Raising a lower bound for paired electrons, one operator at a time: 6 electrons in 6 orbitals of methyl isocyanate with its C1–N bond stretched to 3.30 Å

Methyl isocyanate (C₂H₃NO, SMILES CN=C=O, with its heavy atoms numbered from the left), with its C1–N bond stretched from 1.41 to 3.30 Å. Bond lengths in Å: N–C3 1.19; C1–H5, C1–H6 1.09. We keep 6 electrons in 6 delocalized RHF/6-31G orbitals, named by their main parts, and freeze the other 24. Filled in the mean field: 1 = σ(C1–H5) + σ(C1–H6), 2 = σ(C1–H5) − σ(C1–H6), 3 = σ(C1–N–C3). Empty: 4 = σ*(C1–N), 5 = σ*(C1–H5) + σ*(C1–H6), 6 = σ*(C1–H5) − σ*(C1–H6).

We keep only the states in which every orbital is empty or holds a pair (seniority zero), so that each orbital is a pseudospin. Let b_p remove the pair from orbital p, and n_p = b_p†b_p. Operators on different orbitals commute, b_p b_p = 0 and b_p b_p† = 1 − n_p. Then H = Σ ε_p n_p + Σ_(p<q) [V_pq n_p n_q + K_pq (b_p†b_q + b_q†b_p)], where ε is the energy of a pair, V the repulsion of two pairs and K the exchange integral. It is defined by these rounded values, in millihartree, and any others are zero.
ε1 = −5124, ε2 = −4557, ε3 = −2663, ε4 = −3885, ε5 = −3070, ε6 = −3014
V12 = 1891, V13 = 708, V14 = 1683, V15 = 1988, V16 = 1968, V23 = 706, V24 = 1660, V25 = 1875, V26 = 1853, V34 = 866, V35 = 670, V36 = 698, V45 = 1553, V46 = 1650, V56 = 1772
K12 = 139, K13 = 7, K14 = 56, K15 = 109, K16 = 53, K23 = 3, K24 = 21, K25 = 69, K26 = 122, K34 = 86, K35 = 3, K36 = 3, K45 = 28, K46 = 26, K56 = 115

E₀ is the lowest energy of this H for 3 pairs. Leaving out states can only raise the energy, so a lower bound for this H is not one for the whole active space. ⟨H⟩ is linear in the moments, the expectation values of normal-ordered products. As H is real, we can take the state to be real, so that a product and its adjoint have the same moment. Minimizing ⟨H⟩ over all values of the moments that meet a chosen set of necessary conditions is a semidefinite program, and gives a lower bound (the moment or sum-of-squares hierarchy, or bootstrap).

The conditions that we impose are:
- Products of occupations have the moments of some probability distribution over determinants with 3 pairs. Any other moment has the box bounds ±0.5.
- The square O†O has ⟨O†O⟩ ≥ 0 for every real combination O of the operators in a chosen basis, so that their moment matrix ⟨A†B⟩ is positive semidefinite. The basis can hold products of b, b† and n on up to two orbitals. The matrix has a block for each change in the number of pairs: b (with nb), b† (with nb†), b†b (with 1, n and nn), bb and b†b†. A moment enters the program when it first appears in H or in a condition, so a larger basis can bring new unknowns. So we test a candidate on the known part of its matrix, leaving out the operators whose products with it are new moments.

This H is small enough to diagonalize, so we do that first. To make a trial state, we take the main kets of the exact lowest state, and optimize and round their amplitudes. This trial state, which we don't normalize, gives an upper bound. Its kets list the orbitals that hold a pair.
ψ = 500|1 2 3⟩ − 59|1 2 4⟩ − 36|1 3 6⟩ − 25|2 3 5⟩ − 21|2 3 4⟩ − 17|1 3 5⟩ − 9|1 3 4⟩ − 9|2 3 6⟩ + 4|1 4 6⟩ + 3|2 4 5⟩ + 2|1 4 5⟩ + 2|3 4 6⟩ + 2|3 5 6⟩
Its energy is U ≈ −9069.438, and its correlation energy, counted from its first ket, is 30. The orbitals hold 1.99, 1.99, 1.97, 0.03, 0.01 and 0.01 electrons. By the gap we mean U minus the lower bound, and by a gain or loss a rise or fall of the lower bound. We also use E₀ to judge our progress and decide when to stop.

We start with these operators in the basis:
Block b: b1, b2, b3, b4, b5, b6
Block b†: b1†, b2†, b3†, b4†, b5†, b6†
The bound is then −9070.909.

At each step we look for single operators or small groups that would rule out the current minimizer, and shortlist them, mainly by cheap estimates that use ψ. We try each candidate by solving again, and keep the one that raises the bound most per operator. Those that we show or work through are picked afterwards: the winner, and a sample that favours large gains and violations. Choices are made before rounding, and ties or very near ties are broken arbitrarily. Gains, losses and computed bounds follow from the rounded gaps, so a very small gain or loss shows as zero. Moments, matrix entries, weights and other diagnostics are each rounded from unrounded values, so they can disagree in the last digits, or show as zero when small. Numbers are computed in floating point unless they are called proved. Proved bounds are rounded outwards, and the windows between them come from the printed numbers, as do percentages. By the minimizer we mean the optimal moments, taken near their analytic centre if they aren't unique.

If a square averages to −v at the minimizer, forcing it up to zero should raise the bound by about kv²/2, where k is its stiffness. A new operator often gains more than that, since it allows other squares too. One extra solve gives the stiffness of every square: 1/k = gᵀ(∇²Φ)⁻¹g, where g is the gradient of that average with respect to the independent moments, and Φ = −μ Σ log det is the interior-point solver's barrier, summed over the blocks and scalar inequalities, at the central path's point with μ = gap/200. These estimates can be a poor guide, so we leave them out of a step's table, or its set of worked examples, if that has an estimate far above the gap.

Step 1. The gap is 1.471. We try 18 candidates, and show 7.
(a) The minimizer has ⟨n5n6⟩ = 0.0048 (0.000 in ψ), ⟨n5⟩ = 0.0048, ⟨n6⟩ = 0.006 and ⟨b5†b6⟩ = 0.0039. For O = n5b6† − 0.9 n6b5†,
⟨O†O⟩ = [⟨n5⟩ − ⟨n5n6⟩] + 0.81[⟨n6⟩ − ⟨n5n6⟩] − 1.8⟨b5†b6⟩ = 0.0000 + 0.0010 − 0.0070 = −0.0060, against 0.0021 in ψ.
Adding n5b6† and n6b5† would bring in 8 new moments, and give the enlarged matrix the lowest eigenvalue −0.0036, whose eigenvector's square has stiffness 150000, which suggests a gain of 1.0. They gain 0.504, and separately they gain 0.001 and 0.000.
(b) The minimizer has ⟨n6⟩ = 0.0056. For O = b5 − 0.8 n6b5 − 0.6 b6,
⟨O†O⟩ = ⟨n5⟩ + 0.64⟨n5n6⟩ + 0.36⟨n6⟩ − 1.6⟨n5n6⟩ − 1.2⟨b5†b6⟩ = 0.0048 + 0.0031 + 0.0020 − 0.0077 − 0.0047 = −0.0025, against 0.0016 in ψ.
Adding n6b5 would bring in 4 new moments, and give eigenvalue −0.0013 and stiffness 880000, so we expect 0.74. It gains 0.374.
Gains from other candidates: b6†b5 and n6 → 0.374; b6†b5, n6 and n5n6 → 0.504; n2b6 → 0.010; n1b2† and n2b1† → 0.381; n3b1† → 0.131.
We keep n6b5.

The dual solution is a certificate: it writes ⟨H⟩ as the bound plus nonnegative terms, such as weighted squares. A term's slack is its value in ψ, so the slacks add up to the gap and show where the bound, or ψ, falls short. In a tight certificate, an operator's square can therefore have a large weight only if the operator nearly annihilates ψ. A certificate's split into squares isn't unique, so squares that we quote in different places can come from different splits.

Step 2. The gap is 1.097. We try 20 candidates, and show 8.
Terms with most slack, taking at most one from each block: the square of n6b5 + 0.53 b6 − 0.3 b5 + 0.04 b1 + … with weight 139 has 0.29; 114⟨n2n3n5⟩ has 0.28; 113⟨n2n3n4⟩ has 0.19.
(a) The minimizer has ⟨n6b1†b5⟩ = −0.048 (0.00 in ψ; coefficient 0 in ⟨H⟩), ⟨n6⟩ = 0.005, ⟨n1n6⟩ = 0.00 and ⟨n5n6⟩ = 0.00. For O = b1†b6 + b5†b6,
⟨O†O⟩ = [⟨n6⟩ − ⟨n1n6⟩] + [⟨n6⟩ − ⟨n5n6⟩] + 2⟨n6b1†b5⟩ = 0.005 + 0.005 − 0.096 = −0.086, against 0.0052 in ψ.
Adding b1†b6 and b5†b6 would give eigenvalue −0.045 and stiffness 1700, so we expect 1.7, except that a gain can't exceed the gap. They gain 0.331.
(b) For O = n6b1 + n6b5,
⟨O†O⟩ = ⟨n1n6⟩ + ⟨n5n6⟩ + 2⟨n6b1†b5⟩ = 0.000 + 0.000 − 0.096 = −0.096, against 0.0046 in ψ.
Adding n6b1 would bring in the new moments ⟨n6b1†b2⟩, ⟨n6b1†b3⟩ and ⟨n6b1†b4⟩, and give eigenvalue −0.066 and stiffness 820, so we expect 1.8, except that a gain can't exceed the gap. It gains 0.362.
(c) The minimizer has ⟨n1⟩ = 0.99. For O = b1† + n6b5†,
⟨O†O⟩ = [1 − ⟨n1⟩] + [⟨n6⟩ − ⟨n5n6⟩] + 2⟨n6b1†b5⟩ = 0.010 + 0.005 − 0.096 = −0.081, against 0.0094 in ψ.
Adding n6b5† would give eigenvalue −0.047 and stiffness 1700, so we expect 1.9, except that a gain can't exceed the gap. It gains 0.375.
Gains from other candidates: b1†b5 and n6 → 0.326; b1†b5, n6 and n1n6 → 0.332; n6b2 → 0.210; n5b1†, n6b1† and n6b5† → 0.376; b1b6 and b5b6 → 0.362.
We keep n6b5†. The new certificate has n6b5† in the square of b2† − 0.21 b1† + 0.07 b6† − 0.04 n6b5† + …, with weight 557.

Step 3. The gap is 0.722. We try 18 candidates, and show 8.
Terms with most slack: 94⟨n2n3n5⟩ has 0.23; 133⟨n2n3n4⟩ has 0.23; the square of b1† + 0.31 b2† + 0.07 b3† + 0.06 b5† + … with weight 988 has 0.11.
(a) The minimizer has ⟨b1†b5⟩ = −0.0528 (−0.0497 in ψ; coefficient 218 in ⟨H⟩, counting every term with this moment) and ⟨n1n5⟩ = 0.00141 (0.00114 in ψ). For A = n5b1† and B = b5†,
⟨A†A⟩ = ⟨n5⟩ − ⟨n1n5⟩ = 0.00268
⟨A†B⟩ = ⟨b1†b5⟩ = −0.0528, ⟨B†B⟩ = 1 − ⟨n5⟩ = 0.996
So O = A + 0.05B has ⟨O†O⟩ = −0.00011, against 0.000006 in ψ.
Adding n5b1† would bring in 4 new moments, and give eigenvalue −0.00013 and stiffness 11000, so we expect less than 0.001. It gains 0.001.
(b) The minimizer has ⟨n2n6⟩ = 0.0028 (0.0003 in ψ), ⟨n2⟩ = 0.99, ⟨n6⟩ = 0.0053 and ⟨b2†b6⟩ = −0.071. For O = b6 − 0.7 n2b6 + 0.07 b2,
⟨O†O⟩ = ⟨n6⟩ + 0.49⟨n2n6⟩ + 0.0049⟨n2⟩ − 1.4⟨n2n6⟩ + 0.14⟨b2†b6⟩ = 0.0053 + 0.0014 + 0.0049 − 0.0039 − 0.0099 = −0.0022, against 0.00004 in ψ.
Adding n2b6 would bring in 4 new moments, and give eigenvalue −0.0015 and stiffness 34000, so we expect 0.038. It gains 0.048.
Gains from other candidates: n2 and b2†b6 → 0.047; n4 and b4†b5 → 0.041; n4, b4†b5 and n3n5 → 0.047; n4b5 → 0.041; n4b6 → 0.001; n6b2† → 0.047.
We keep n2b6.

Step 4. The gap is 0.674. We try 15 candidates, and show 9.
Slack in each block or other part of the certificate, leaving out any that rounds to zero: determinants 0.53, b 0.04, b† 0.10.
(a) The minimizer has ⟨n4n5⟩ = 0.00416 (0.000 in ψ), ⟨n4⟩ = 0.016, ⟨n5⟩ = 0.00416 and ⟨b4†b5⟩ = 0.0031. For O = b5 − 0.9 n4b5 − 0.2 b4,
⟨O†O⟩ = ⟨n5⟩ + 0.81⟨n4n5⟩ + 0.04⟨n4⟩ − 1.8⟨n4n5⟩ − 0.4⟨b4†b5⟩ = 0.00416 + 0.00337 + 0.00064 − 0.00749 − 0.00124 = −0.00056, against 0.0031 in ψ.
Adding n4b5 would bring in 5 new moments, and give eigenvalue −0.00030 and stiffness 2100000, so we expect 0.095. It gains 0.049.
(b) The minimizer has ⟨n2n6⟩ = 0.00032, ⟨n5n6⟩ = 0.00005 and ⟨n6b2†b5⟩ = −0.00024. For O = b5b6 + 0.6 b2b6,
⟨O†O⟩ = ⟨n5n6⟩ + 0.36⟨n2n6⟩ + 1.2⟨n6b2†b5⟩ = 0.000050 + 0.000115 − 0.000288 = −0.000123, against 0.000045 in ψ.
Adding b2b6 and b5b6 would give eigenvalue −0.00010 and stiffness 420000, so we expect 0.002. They gain 0.002.
(c) The minimizer has ⟨b1†b2⟩ = 0.0041 (0.0037 in ψ; coefficient 278 in ⟨H⟩). For A = b2†, B = n2b1† and C = b6†,
⟨A†A⟩ = 1 − ⟨n2⟩ = 0.0067
⟨A†B⟩ = ⟨b1†b2⟩ = 0.00408, ⟨B†B⟩ = ⟨n2⟩ − ⟨n1n2⟩ = 0.0027
⟨A†C⟩ = ⟨b2†b6⟩ = −0.070, ⟨B†C⟩ = ⟨n2b1†b6⟩ = −0.018, ⟨C†C⟩ = 1 − ⟨n6⟩ = 0.99
So O = A − 0.9B + 0.05C has ⟨O†O⟩ = −0.0014, against 0.00055 in ψ.
Adding n2b1† would bring in 4 new moments, and give eigenvalue −0.00085 and stiffness 120000, so we expect 0.043. It gains 0.054.
Gains from other candidates: n4 and b4†b5 → 0.049; n4, b4†b5 and n5 → 0.059; n4, b4†b5 and n4n5 → 0.061; n2b5 → 0.001; n4b6 → 0.000; n4b5† and n5b4† → 0.071.
We keep n2b1†.

Step 5. The gap is 0.620. We try 22 candidates, and show 8.
add | lowest eigenvector of the enlarged matrix | eigenvalue −v | eigenvector's square in ψ | k | kv²/2 | gain
1, b2†b5 | b2†b5 + 0.04 | −0.0015 | 0.00005 | 360000 | 0.41 | 0.105
b2†b5, b2†b6 | 0.9 b2†b5 − 0.4 b2†b6 | −0.0012 | 0.00002 | 600000 | 0.43 | 0.105
n2b1 | 0.7 b4 + 0.5 b1 − 0.5 n2b1 − 0.3 b5 + … | −0.014 | 0.0015 | 520 | 0.051 | 0.036
n2b5 | 0.8 b5 − 0.6 n2b5 − 0.1 n2b6 − 0.1 b6 + … | −0.00083 | 0.000048 | 1100000 | 0.38 | 0.142
n6b1† | 0.8 n2b1† − 0.5 b1† + 0.4 n6b1† − 0.04 n6b5† + … | −0.00011 | 0.00020 | 2600000 | 0.016 | 0.018
n2b4† | 0.7 b1† + 0.5 b4† − 0.5 n2b4† − 0.1 n2b1† + … | −0.014 | 0.0021 | 540 | 0.053 | 0.036
n5b2† | n5b2† + 0.2 b2† + 0.05 b5† | −0.0018 | 0.00030 | 190000 | 0.31 | 0.109
b1†b2†, b2†b4† | 0.7 b2†b4† + 0.7 b1†b2† | −0.021 | 0.0029 | 250 | 0.055 | 0.034
We keep n2b5.

Step 6. The gap is 0.478. We try 22 candidates, and show 6.
Slack by part: determinants 0.361, b 0.035, b† 0.082.
Terms with most slack: 92⟨n2n3n5⟩ has 0.22; 103⟨n1n3n5⟩ has 0.12.
(a) The minimizer has ⟨n2b1†b4⟩ = −0.019 (−0.041 in ψ; coefficient 0 in ⟨H⟩), ⟨n1⟩ = 0.995, ⟨n4⟩ = 0.016, ⟨n1n2⟩ = 0.990 and ⟨b1†b4⟩ = −0.046. For O = b1 + b4 − n2b1,
⟨O†O⟩ = ⟨n1⟩ + ⟨n4⟩ + ⟨n1n2⟩ + 2⟨b1†b4⟩ − 2⟨n1n2⟩ − 2⟨n2b1†b4⟩ = 0.995 + 0.016 + 0.990 − 0.092 − 1.980 + 0.038 = −0.033, against 0.022 in ψ.
Adding n2b1 would give eigenvalue −0.017 and stiffness 520, so we expect 0.075. It gains 0.044.
(b) The minimizer has ⟨n2⟩ = 0.993 and ⟨n2n4⟩ = 0.010. For O = b1† + 0.8 b4† − 0.8 n2b4†,
⟨O†O⟩ = [1 − ⟨n1⟩] + 0.64[1 − ⟨n4⟩] + 0.64[⟨n2⟩ − ⟨n2n4⟩] + 1.6⟨b1†b4⟩ − 1.6⟨n2b1†b4⟩ − 1.28[⟨n2⟩ − ⟨n2n4⟩] = 0.005 + 0.630 + 0.629 − 0.074 + 0.030 − 1.258 = −0.038, against 0.0081 in ψ.
Adding n2b4† would bring in the new moments ⟨n2b3†b4⟩ and ⟨n2n6b4†b5⟩, and give eigenvalue −0.019 and stiffness 510, so we expect 0.092. It gains 0.049.
(c) For O = b1†b2† + b2†b4†,
⟨O†O⟩ = [1 − ⟨n1⟩ − ⟨n2⟩ + ⟨n1n2⟩] + [1 − ⟨n2⟩ − ⟨n4⟩ + ⟨n2n4⟩] + 2[⟨b1†b4⟩ − ⟨n2b1†b4⟩] = 0.002 + 0.001 − 0.054 = −0.051, against 0.0057 in ψ.
Adding b1†b2† and b2†b4† would give eigenvalue −0.027 and stiffness 250, so we expect 0.091. They gain 0.046.
Gains from other candidates: b2†b1 and b2†b4 → 0.033; n2b4 → 0.032; n1b4†, n4b1† and n2b4† → 0.049.
We keep n2b4†. The new certificate has n2b4† in the square of b2† − 0.68 n2b1† − 0.07 b4† + 0.06 n2b4† + …, with weight 426.

Step 7. The gap is 0.429. We try 22 candidates, and show 7.
(a) The minimizer has ⟨n4n5⟩ = 0.004 (0.000 in ψ). For A = b4†b5 and B = n4,
⟨A†A⟩ = ⟨n5⟩ − ⟨n4n5⟩ = 0
⟨A†B⟩ = ⟨b4†b5⟩ = 0.0029, ⟨B†B⟩ = ⟨n4⟩ = 0.016
So O = A − 0.2B has ⟨O†O⟩ = −0.00052, against 0.0031 in ψ.
Adding n4 and b4†b5 would give eigenvalue −0.00051 and stiffness 640000, so we expect 0.083. They gain 0.034.
(b) The minimizer has ⟨n2n4⟩ = 0.0107 (0.015 in ψ), ⟨n1⟩ = 1.00, ⟨n3⟩ = 0.99, ⟨b1†b3⟩ = 0.01, ⟨n2b1†b4⟩ = −0.042 and ⟨n2b3†b4⟩ = −0.117. For O = n2b4 + 0.1 b3 + 0.04 b1,
⟨O†O⟩ = ⟨n2n4⟩ + 0.01⟨n3⟩ + 0.0016⟨n1⟩ + 0.2⟨n2b3†b4⟩ + 0.08⟨n2b1†b4⟩ + 0.008⟨b1†b3⟩ = 0.0107 + 0.0099 + 0.0016 − 0.0234 − 0.0034 + 0.0001 = −0.0045, against 0.00048 in ψ.
Adding n2b4 would give eigenvalue −0.0080 and stiffness 620, so we expect 0.020. It gains 0.078.
(c) The minimizer has ⟨n4n5⟩ = 0.00407 (0.000 in ψ), ⟨n4⟩ = 0.016, ⟨n5⟩ = 0.00407 and ⟨b4†b5⟩ = 0.0029. For O = b5 − 0.9 n4b5 − 0.2 b4,
⟨O†O⟩ = ⟨n5⟩ + 0.81⟨n4n5⟩ + 0.04⟨n4⟩ − 1.8⟨n4n5⟩ − 0.4⟨b4†b5⟩ = 0.00407 + 0.00330 + 0.00064 − 0.00733 − 0.00116 = −0.00048, against 0.0031 in ψ.
Adding n4b5 would bring in 5 new moments, and give eigenvalue −0.00029 and stiffness 1700000, so we expect 0.071. It gains 0.040.
Gains from other candidates: n4, b4†b5 and n5 → 0.041; n6b4 → 0.003; n2b3† → 0.085; b1b2, b2b3 and b2b4 → 0.080.
We keep n2b3†. To see why n2b3† and n2b4† go together, note that n2b3†|1 2 4⟩ = n2b4†|1 2 3⟩. These kets have amplitudes −59 and 500 in ψ, so they cancel in n2b3† + 0.12 n2b4†. Its square averages to 0.00001 in ψ, against 0.014 for n2b3† alone. The new certificate has n2b3† in the square of n2b3† − 0.47 b3† + 0.13 n2b4† − 0.06 b4† + …, with weight 1357.

Step 8. The gap is 0.344. We try 20 candidates.
Terms with most slack: 92⟨n2n3n5⟩ has 0.22; the square of b1† + 0.38 b2† + 0.07 b5† + 0.06 b4† + … with weight 943 has 0.07.
As a check, we then solve for each operator not yet in block b, with these gains: n1b2 → 0.000; n1b3 → 0.000; n1b4 → 0.000; n1b5 → 0.000; n1b6 → 0.000; n2b1 → 0.002; n2b3 → 0.002; n2b4 → 0.003; n3b1 → 0.000; n3b2 → 0.000; n3b4 → 0.000; n3b5 → 0.000; n3b6 → 0.000; n4b1 → 0.000; n4b2 → 0.000; n4b3 → 0.000; n4b5 → 0.016; n4b6 → 0.000; n5b1 → 0.001; n5b2 → 0.001; n5b3 → 0.000; n5b4 → 0.000; n5b6 → 0.001; n6b1 → 0.002; n6b2 → 0.000; n6b3 → 0.002; n6b4 → 0.003.
The best of these is also the best of our candidates. We keep n4b5. The new certificate has n4b5 in the square of n4b5 − 0.83 n2b5 − 0.22 b5 − 0.22 n6b5 + …, with weight 84.

Step 9. The gap is 0.328. We try 28 candidates, and show 9.
(a) The minimizer has ⟨n4b3†b5⟩ = 0.018 (0.000 in ψ; coefficient 0 in ⟨H⟩), ⟨n3n4⟩ = 0.002 and ⟨n4n5⟩ = 0.003. For O = b3b4 − b4b5,
⟨O†O⟩ = ⟨n3n4⟩ + ⟨n4n5⟩ − 2⟨n4b3†b5⟩ = 0.002 + 0.003 − 0.036 = −0.031, against 0.0027 in ψ.
Adding b3b4 and b4b5 gains 0.196.
(b) The minimizer has ⟨n4b1†b5⟩ = −0.049 (0.00 in ψ; coefficient 0 in ⟨H⟩) and ⟨n1n4⟩ = 0.01. For O = n4b5 + 0.9 n4b1,
⟨O†O⟩ = ⟨n4n5⟩ + 0.81⟨n1n4⟩ + 1.8⟨n4b1†b5⟩ = 0.003 + 0.008 − 0.088 = −0.077, against 0.010 in ψ.
Adding n4b1 would bring in 6 new moments. It gains 0.213.
Gains from other candidates: b1†b5 and n1n4 → 0.195; b3†b5, b4†b3 and n4 → 0.198; b3†b5 and n3n4 → 0.198; n4b3 → 0.196; n6b4 → 0.003; n4b5† → 0.232; b1b4 and b4b5 → 0.213.
We keep n4b5†.

With 9 operators added, the bound is −9069.534 and the gap is 0.096. We stop here, because little is left to gain in this way.

Gains from completing one block: b†b → 0.053; b → 0.051; b† → 0.052; bb → 0.001; b†b† → 0.002.
Putting every allowed operator into the basis would leave a gap of 0.043.

To see which of the first 8 choices still matter, we take each out of the final basis in turn:
operators | gain when added | loss if removed now
n6b5 | 0.374 | 0.008
n6b5† | 0.375 | 0.001
n2b6 | 0.048 | 0.241
n2b1† | 0.054 | 0.176
n2b5 | 0.142 | 0.114
n2b4† | 0.049 | 0.003
n2b3† | 0.085 | 0.008
n4b5 | 0.016 | 0.248

For a proof in whole numbers, we take the conditions that we chose, and leave out operators or split blocks wherever that loses little. We then search for whole numbers near their sum-of-squares certificate for 20⟨H⟩, by lattice reduction and simulated annealing. Each Gram matrix Z below is given by its lower triangle. It is positive semidefinite, since in Gaussian elimination every pivot is positive, and so Σ Z_AB ⟨A†B⟩ ≥ 0.

n2b6: 34417
b6: −18562 20779
b5: 2457 2241 19489
n2b5: −1737 −720 −2604 3444
n6b5: 1362 1432 −3060 2125 3381
n4b5: 0 −6 −2304 387 307 1623
b4: 0 478 503 0 0 755 1174
b2: −1252 1578 846 −139 0 −67 73 144
b1: 329 135 976 0 0 −73 79 45 62
b3: 0 63 53 −6 0 96 145 9 9 18
Pivots: 34417, 10768, 18133, 2896, 519, 1166, 656, 0.04, 0.03, 0.05

n2b3†: 23349
b1†: 335 19134
b3†: −11319 131 12490
b2†: 28 8449 23 11645
n2b1†: −201 −656 −134 −5714 4588
n2b4†: 2847 −22 −1422 15 11 365
b4†: −1425 1041 1575 332 11 −198 270
b5†: 6 1204 7 534 0 0 64 78
b6†: 0 925 −3 862 −329 0 42 59 71
n4b5†: 0 73 −96 67 0 0 −7 6 6 5
Pivots: 23349, 19129, 6998, 7912, 833, 13, 0.02, 0.04, 0.03, 1.6

Subtract the averages of all these from 20⟨H⟩. For example, these coefficients of 20⟨H⟩ split as follows:
⟨b1†b2⟩: 5560 = 90 (b) + 5470 (b†)
⟨b1†b4⟩: 2240 = 158 (b) + 2082 (b†)
⟨b1†b5⟩: 4360 = 1952 (b) + 2408 (b†)
⟨b1†b6⟩: 2120 = 270 (b) + 1850 (b†)
⟨b2†b4⟩: 840 = 146 (b) + 694 (b†)
⟨b2†b5⟩: 2760 = 1692 (b) + 1068 (b†)
⟨b2†b6⟩: 4880 = 3156 (b) + 1724 (b†)
⟨b3†b4⟩: 3440 = 290 (b) + 3150 (b†)
⟨b5†b6⟩: 4600 = 4482 (b) + 118 (b†)
The part of the remainder that has only occupations is −43688 − 83408⟨n1⟩ − 83595⟨n2⟩ − 40788⟨n3⟩ − 78621⟨n4⟩ − 80811⟨n5⟩ − 80988⟨n6⟩ + 41096⟨n1n2⟩ + 14160⟨n1n3⟩ + 33660⟨n1n4⟩ + 39760⟨n1n5⟩ + 39360⟨n1n6⟩ + 14831⟨n2n3⟩ + 33169⟨n2n4⟩ + 39264⟨n2n5⟩ + 39767⟨n2n6⟩ + 17320⟨n3n4⟩ + 13400⟨n3n5⟩ + 13960⟨n3n6⟩ + 34062⟨n4n5⟩ + 33000⟨n4n6⟩ + 38179⟨n5n6⟩ − 774⟨n2n4n5⟩ − 4250⟨n2n5n6⟩ − 614⟨n4n5n6⟩.
Its lowest values on determinants are −181392 on n1n2n3, −181392 on n1n3n6, −181387 on n1n2n4, −181387 on n2n3n5, −181375 on n1n3n5 and −181372 on n2n3n4.
Every other moment cancels.
So E₀ ≥ −181392/20. The computed bound was −9069.534, so this shorter proof gives up 0.066.

With the trial state, we have proved −9069.600 ≤ E₀ ≤ −9069.437, a window of 0.163, or 0.54% of ψ's correlation energy. Our earlier diagonalization gave E₀ ≈ −9069.481, so the lower bound is off by 0.119 and the upper by 0.044.